Glauber dynamics of the hard-core gas on the cubic lattice with a site on every edge

Every site of the cubic lattice with a site on every edge (each corner site has 6 neighbours; each edge site has 2 neighbours) has a particle (●) or none (○). A configuration's weight has a factor 0 per bond with both ends occupied and 1/5 per particle on edge sites. At rate 1 each site is redrawn given the rest. Bound the generator's least nonzero decay rate Δ, for all large periodic systems whose sides are multiples of 6 cells.

All bounds and ranges are rounded outwards (lower limits down, upper ones up). The percentage width comes from the printed bounds.

Dobrushin's bound. A one-site difference between two coupled copies heals at rate 1. It spreads to a neighbour no faster than its influence, the total variation by which it changes that neighbour's law. So Δ ≥ 1 − Σ influence. Throughout, outside neighbours are treated as independent, even if shared or adjacent, which only adds cases. A site's law, as one neighbour (the partner) changes, with one row for each value of its odds:
other neighbours | odds ●:○ without the partner | P(●) if the partner is ●, ○ | influence
corner site:
●●●●● | 0:1 | 0, 0 | 0
○○○○○ | 1:1 | 0, 1/2 | 1/2
edge site:
● | 0:1 | 0, 0 | 0
○ | 1:5 | 0, 1/6 | 1/6
Here 1 − max(6·1/6, 2·1/2) is 0, so it fails.

Pairs. Minus the generator is a sum H of projectors hₓ = 1 − (conditional average over site x), which commute unless adjacent, so H² ≥ H + Σ{h,h′} over bonds. Also {h,h′} ≥ −c(th + h′/t) for any t > 0, with c the two sites' maximal correlation given the rest. The largest distinct values:
their odds without each other | joint weights | c²
1:1, 1:5 | [[0,5], [1,5]] | 5²/(5·6·1·10) = 1/12
So c ≤ 0.2887. Then weighting corner and edge sites 7:4 multiplies each term by the neighbour's weight over the site's, and 1 − max((24/7)·0.2887, (7/2)·0.2887) is about −0.010, so it fails.

Clusters. A semidefinite program shares the products in H² among the bonds and the connected sets of k sites, so that each set's Σb{h,h′} + Σah is ≥ 0 for every boundary. Then Δ ≥ 1 − Σa, summed over the sets that contain a site.
k | shapes | boundary cases | Δ ≥ (each a constant) | Δ ≥ (each a depends on the neighbours) | unknowns in the latter | seconds
2 | 1 | 3 | none | none | 2 | 0.01
3 | 2 | 11 | 0.254 | 0.254 | 10 | 0.03
4 | 2 | 18 | 0.269 | 0.269 | 16 | 0.06
5 | 4 | 40 | 0.285 | 0.285 | 35 | 0.2
Without the positive products of non-neighbours, k = 5 gives 0.0774.

Upper bound. Δ ≤ ⟨H²⟩/⟨H⟩ for any test function. Take Σεₓuₓ, with u = 1, 0 on ●, ○ and ε alternating in sign. With dₓ = hₓuₓ, the ratio is 1 + 2Σ_bonds Re(ε*ε′)⟨dd′⟩/Σ_sites |ε|²⟨d²⟩. Each average lies between its extremes over all boundary conditions of a surrounding patch:
patch | ⟨d²⟩ corner | ⟨d²⟩ edge | ⟨dd′⟩ | Δ ≤
8 sites (0.02 s) | 0.125 to 0.239 | 0.039 to 0.105 | 0.0111 to 0.0379 | 0.760
10 sites (0.02 s) | 0.125 to 0.215 | 0.039 to 0.105 | 0.0111 to 0.0379 | 0.749
14 sites (0.04 s) | 0.125 to 0.181 | 0.0414 to 0.077 | 0.0111 to 0.0264 | 0.677
20 sites (0.5 s) | 0.13 to 0.181 | 0.0527 to 0.077 | 0.0121 to 0.021 | 0.648
Per cell, the last is 1 + (−12·0.0121)/(0.181 + 3·0.077). So 0.285 ≤ Δ ≤ 0.648, a width of 56% of the upper bound.